Ground-state bootstrap of a Kerr oscillator with two- and four-photon driving

A bosonic mode a has, with no cut-off on the number of quanta,
  H = 0.25a†³a³ − 0.5a†²a² + 2(a†² + a²) − 0.1(a†⁴ + a⁴).
Bound its lowest eigenvalue E₀ on both sides.

Bounds, including derived ones, are rounded outwards (lower ones down, upper ones up). Widths and growth factors come from the printed numbers, and keep two significant digits.

Means are taken in a ground state, averaged over a → −a and complex conjugation, so they are real. The equation of motion is
  [a, H] = 0.75a†²a³ − 0.4a†³ − a†a² + 4a†
For y(m, n) = ⟨a†ᵐaⁿ⟩, stationarity is the recursion
  0.75(m − n) y(m + 2, n + 2) + 0.4n y(m + 3, n − 1) + 0.25(m − n)(3m + 3n − 7) y(m + 1, n + 1) − 0.4m y(m − 1, n + 3) + 0.6n(n − 1) y(m + 2, n − 2) − 4n y(m + 1, n − 1) + 0.25(m − n)(m² + mn + n² − 5m − 5n + 4) y(m, n) + 4m y(m − 1, n + 1) − 0.6m(m − 1) y(m − 2, n + 2) + 0.4n(n − 2)(n − 1) y(m + 1, n − 3) − 2n(n − 1) y(m, n − 2) + 2m(m − 1) y(m − 2, n) − 0.4m(m − 2)(m − 1) y(m − 3, n + 1) + 0.1n(n − 3)(n − 2)(n − 1) y(m, n − 4) − 0.1m(m − 3)(m − 2)(m − 1) y(m − 4, n) = 0
Some of its first cases, as ⟨[O, H]⟩ = 0, are
  O = a²: 1.5⟨a†²a⁴⟩ − 1.3⟨a†a³⟩ − 2.2⟨a²⟩ + 8⟨a†a⟩ + 4 = 0
  O = a†a³: 1.5⟨a†³a⁵⟩ + 0.4⟨a⁶⟩ + 1.3⟨a†²a⁴⟩ − 4⟨a⁴⟩ − 5.1⟨a†a³⟩ + 12⟨a†²a²⟩ − 2.4⟨a²⟩ + 12⟨a†a⟩ = 0
  O = a⁴: 3⟨a†²a⁶⟩ + 5⟨a†a⁵⟩ − 1.6⟨a†³a³⟩ + 16⟨a†a³⟩ − 7.2⟨a†²a²⟩ + 24⟨a²⟩ − 9.6⟨a†a⟩ − 2.4 = 0
  O = a†a⁵: 3⟨a†³a⁷⟩ + 0.4⟨a⁸⟩ + 11⟨a†²a⁶⟩ − 2⟨a†⁴a⁴⟩ − 4⟨a⁶⟩ + 5⟨a†a⁵⟩ + 20⟨a†²a⁴⟩ − 12⟨a†³a³⟩ + 40⟨a†a³⟩ − 24⟨a†²a²⟩ − 12⟨a†a⟩ = 0
No operator lowers the ground energy, so ⟨O†[H, O]⟩ ≥ 0:
  O = a: −0.75⟨a†³a³⟩ + 0.4⟨a⁴⟩ + ⟨a†²a²⟩ − 4⟨a²⟩ ≥ 0
  O = a†: 0.75⟨a†³a³⟩ − 0.4⟨a⁴⟩ + 1.25⟨a†²a²⟩ + 4⟨a²⟩ − 2⟨a†a⟩ ≥ 0
  O = a†a: 1.6⟨a⁴⟩ − 8⟨a²⟩ ≥ 0
  O = a²: −1.5⟨a†⁴a⁴⟩ + 0.8⟨a†a⁵⟩ + 0.5⟨a†³a³⟩ + 1.2⟨a⁴⟩ − 8⟨a†a³⟩ + ⟨a†²a²⟩ − 4⟨a²⟩ ≥ 0
  O = a†²: 1.5⟨a†⁴a⁴⟩ − 0.8⟨a†a⁵⟩ + 11.5⟨a†³a³⟩ − 2.8⟨a⁴⟩ + 8⟨a†a³⟩ + 14⟨a†²a²⟩ + 20⟨a²⟩ − 7⟨a†a⟩ − 2 ≥ 0

For a short certificate, H equals −12.8 + Σ v†Gv, where the positive pivots of G's Gaussian elimination show that it is a sum of squares:
  v = (a², a†a, 1), G = [0.4038, −0.2098, 2.218; −0.2098, 0.111, −1.1615; 2.218, −1.1615, 12.24], pivots ≈ 0.40, 0.0020, 0.015
    v†Gv = −0.2098(a†³a + a†a³) + 0.5148a†²a² + 2.218(a†² + a²) − 2.212a†a + 12.24
  v = (a³, a†a², a†²a, a, a†), G = [0.0266, −0.0504, 0, 0.166, −0.1; −0.0504, 0.196, 0.0504, −0.597, 0.09; 0, 0.0504, 0.0274, −0.147, −0.0632; 0.166, −0.597, −0.147, 1.85, −0.308; −0.1, 0.09, −0.0632, −0.308, 0.56], pivots ≈ 0.027, 0.10, 0.0021, 0.0067, 8.7×10⁻⁴
    v†Gv = 0.25a†³a³ − 0.1(a†⁴ + a⁴) + 0.2098(a†³a + a†a³) − 1.0148a†²a² − 0.218(a†² + a²) + 2.212a†a + 0.56
So E₀ ≥ −12.8.

By themselves, squares O†O with O above degree 3 add nothing, since their leading terms can't cancel. They count in the rows that impose both ⟨O†O⟩ ≥ 0 and ⟨O†[H, O]⟩ ≥ 0. The table has the least and greatest ⟨H⟩ that the constraints allow, for all O up to a degree, from exactly checked semidefinite duals. The width between them is relative to 0.593, the best upper bound's gain over the best coherent state, whose energy is about −11.867.

constraints | free moments | lower | upper | width | seconds
squares only | 9 | −12.532 | none | — | 0.02
both, degree 3 | 12 | −12.530 | −8.156 | 7.4 | 0.06
both, degree 4 | 15 | −12.4676 | −12.315 | 0.26 | 0.08
both, degree 5 | 18 | −12.4595807 | −12.441 | 0.031 | 0.1
both, degree 6 | 21 | −12.459571576 | −12.4504 | 0.015 | 0.2
both, degree 7 | 24 | −12.459571576 | −12.4567 | 0.0048 | 0.5
both, degree 8 | 27 | −12.459571576 | −12.459571575 | 1.7×10⁻⁹ | 0.8

A trial state with 70 oscillator states gives E₀ ≤ −12.459571575. With constraints left out at degree 6, and a looser tolerance that alone can cost up to 6×10⁻⁹, each bound's distance from the opposite end of the best interval, [−12.459571576, −12.459571575], grows by the factor in brackets:

restriction | lower | upper
O above degree 3 only annihilates | −12.473 (×1.3×10⁷) | −12.120 (×37)
O above degree 3 has at most one creation operator | −12.46051 (×9.4×10⁵) | −12.412 (×5.2)
⟨O†[H, O]⟩ ≥ 0 only to degree 5, stationarity kept | −12.459571578 (×3.0) | −12.444 (×1.7)
⟨O†O⟩ only to degree 5 | −12.4595753 (×3700) | −12.446 (×1.5)

With ⟨H⟩ at most the trial state's energy, the constraints bound other means, beside uncertified values.

mean of | certified at degree 6 | an optimum with squares only
a†a | [3.77020, 3.77021] | 3.77
a†²a² | [12.95073, 12.95074] | 12.96
a†² + a² | [−7.02797, −7.02796] | −7.03

The best coherent state, rounded to a = 1.9i, gives E₀ ≤ −11.800. On the Fock states |0⟩, |2⟩, |4⟩, |6⟩, |8⟩,
  H = [0, 2√2, −0.2√6, 0, 0; 2√2, −1, 4√3, −0.6√10, 0; −0.2√6, 4√3, 0, 2√30, −0.4√105; 0, −0.6√10, 2√30, 15, 4√14; 0, 0, −0.4√105, 4√14, 56],
and the vector (0.22, −0.76, 1, −0.56, 0.18) gives E₀ ≤ −12.23. The ratio ⟨a†²a²⟩/⟨a†a⟩² is in [0.9110, 0.9111], so the number distribution is narrower than Poisson's.